Weighted Anderson clusters for a spin-½ Heisenberg strip with four sites, one triangle and one hexagon per cell

Each cell n ∈ ℤ has spins aₙ, bₙ, cₙ and dₙ of length ½ (ħ = 1), and

H = Σₙ [aₙ·bₙ + bₙ·cₙ + aₙ·cₙ + bₙ·dₙ + cₙ·aₙ₊₁ + dₙ·dₙ₊₁].

Bound the ground-state energy per cell, e, by sharing each coupling among its copies in a finite cluster, equally and then optimally.

Gaps come from the printed, rounded bounds.

If the translates of K add up to H, then e is at least K's lowest level. All bounds are verified and rounded outwards. On the consecutive sites c₁, d₁, a₂, b₂, c₂, d₂ (written c₁…d₂), equal shares give

K = a₂·b₂ + b₂·c₂ + a₂·c₂ + b₂·d₂ + c₁·a₂ + d₁·d₂.

The sectors of K begin at −2.3835 for total spin 0 (5 multiplets), −2.015 for 1 (9), −0.696 for 2 (5) and 1.5 for 3 (1). The lowest is a root of 16λ⁴ + 48λ³ + 16λ² − 20λ − 5. So e ≥ −2.384.

On b₁…d₂, equal shares give

K = a₂·b₂ + (1/2) (b₁·c₁ + b₂·c₂ + b₁·d₁ + b₂·d₂) + a₂·c₂ + c₁·a₂ + d₁·d₂.

The sectors of K begin at −2.2855 for total spin ½ (14 multiplets), −1.854 for 3/2 (14), −0.560 for 5/2 (6) and 1.5 for 7/2 (1). So e ≥ −2.286.

The lowest multiplet has ⟨b₁·c₁⟩ = −0.52 and ⟨b₂·c₂⟩ = 0.21; ⟨b₁·d₁⟩ = −0.308 and ⟨b₂·d₂⟩ = −0.320. To first order, moving part of a positive coupling to a copy with a higher mean raises the level, though the joint optimum need not follow this for every copy. Optimizing and rounding gives

K = a₂·b₂ + 0.3 b₁·c₁ + 0.7 b₂·c₂ + a₂·c₂ + 0.2 b₁·d₁ + 0.8 b₂·d₂ + c₁·a₂ + d₁·d₂.

The sectors of K begin at −2.177 for total spin ½, −1.894 for 3/2, −0.595 for 5/2 and 1.5 for 7/2. So e ≥ −2.177.

Matrix-product states of bond dimension χ give e ≤ −1.577 (χ = 2), −1.843 (χ = 4), −1.915 (χ = 8), −1.928 (χ = 16) and −1.930 (χ = 32 to 48). For 12 of the 29 clusters tried, picked by their results, the table has the lower bound with equal shares, that level's total spin, and the bound with optimized shares. A gap is the distance to −1.930 as a fraction of |e| ≈ 1.930.

cluster | spins | states | equal shares | total spin | gap | optimized | gap | time
c₁…d₂ | 6 | 64 | −2.384 | 0 | 24% | −2.384 | 24% | 0.02 s
b₁…d₂ | 7 | 128 | −2.286 | ½ | 18% | −2.177 | 13% | 0.05 s
b₁…a₃ | 8 | 256 | −2.447 | 0 | 27% | −2.177 | 13% | 0.09 s
d₁…d₃ | 9 | 512 | −2.172 | ½ | 13% | −2.020 | 4.7% | 0.1 s
a₁…b₃ | 10 | 1024 | −2.218 | 0 | 15% | −2.135 | 11% | 0.2 s
b₁…c₃ | 10 | 1024 | −2.242 | 0 | 16% | −2.125 | 10% | 0.2 s
c₁…d₃ | 10 | 1024 | −2.073 | 0 | 7.4% | −1.985 | 2.8% | 0.2 s
d₁…a₄ | 10 | 1024 | −2.127 | 0 | 10% | −2.005 | 3.9% | 0.2 s
b₁…d₃ | 11 | 2048 | −2.085 | ½ | 8.0% | −1.985 | 2.8% | 0.2 s
a₁…d₃ | 12 | 4096 | −2.027 | 1 | 5.0% | −1.979 | 2.5% | 0.5 s
d₁…d₄ | 13 | 8192 | −2.065 | ½ | 7.0% | −1.964 | 1.8% | 0.7 s
c₁…d₄ | 14 | 16384 | −2.037 | 0 | 5.5% | −1.959 | 1.5% | 2 s

So −1.959 ≤ e ≤ −1.930. The lower bound comes from the row c₁…d₄, by a separate certificate that is not printed. Optimized, d₁…d₃ already beats the −2.027 of twelve spins with equal shares. The cluster a₁…b₃, which cuts c₀·a₁, d₀·d₁ on the left and b₃·c₃, a₃·c₃, b₃·d₃, d₂·d₃ on the right, leaves an optimized gap of 0.205, which is 3.7 times the 0.055 of c₁…d₃, which cuts b₁·c₁, a₁·c₁, b₁·d₁, d₀·d₁ on the left and c₃·a₄, d₃·d₄ on the right.

On c₁…d₄, the rounded shares below, listed from left to right, prove e ≥ −1.960. This cluster's −1.959 in the table above uses the shares before rounding. At the optimum, some state of the lowest level gives all copies of a term one mean. The means are uncertified.

term | copies' means at equal shares | new shares | common mean at the optimum | trial state
aₙ·bₙ | −0.10, −0.32, −0.05 | 0.27, 0.55, 0.18 | −0.240 | −0.231
bₙ·cₙ | −0.44, −0.06, −0.41 | 0.39, 0.53, 0.08 | −0.242 | −0.231
aₙ·cₙ | −0.06, −0.20, −0.19 | 0.33, 0.5, 0.17 | −0.083 | −0.083
bₙ·dₙ | −0.34, −0.47, −0.48 | 0.38, 0.55, 0.07 | −0.456 | −0.496
cₙ·aₙ₊₁ | −0.71, −0.45, −0.62 | 0.06, 0.54, 0.4 | −0.591 | −0.602
dₙ·dₙ₊₁ | −0.55, −0.25, −0.38 | 0.19, 0.5, 0.31 | −0.346 | −0.288

Periodic rings have the uncertified energies per cell −1.9003 for 3 cells (above [−1.959, −1.930]) and −1.9505 for 4 (inside).

With coupling J on dₙ·dₙ₊₁, the cluster b₁…d₂ has these rounded best shares. The upper bounds use χ ≤ 16.

J | equal-share bound | shares of bₙ·cₙ | bₙ·dₙ | e ≥ | e ≤
0.25 | −1.939 | 0.2, 0.8 | 0.1, 0.9 | −1.870 | −1.778
0.5 | −2.021 | 0.25, 0.75 | 0.1, 0.9 | −1.933 | −1.812
1.5 | −2.614 | 0.3, 0.7 | 0.3, 0.7 | −2.500 | −2.087
2 | −2.965 | 0.3, 0.7 | 0.3, 0.7 | −2.852 | −2.269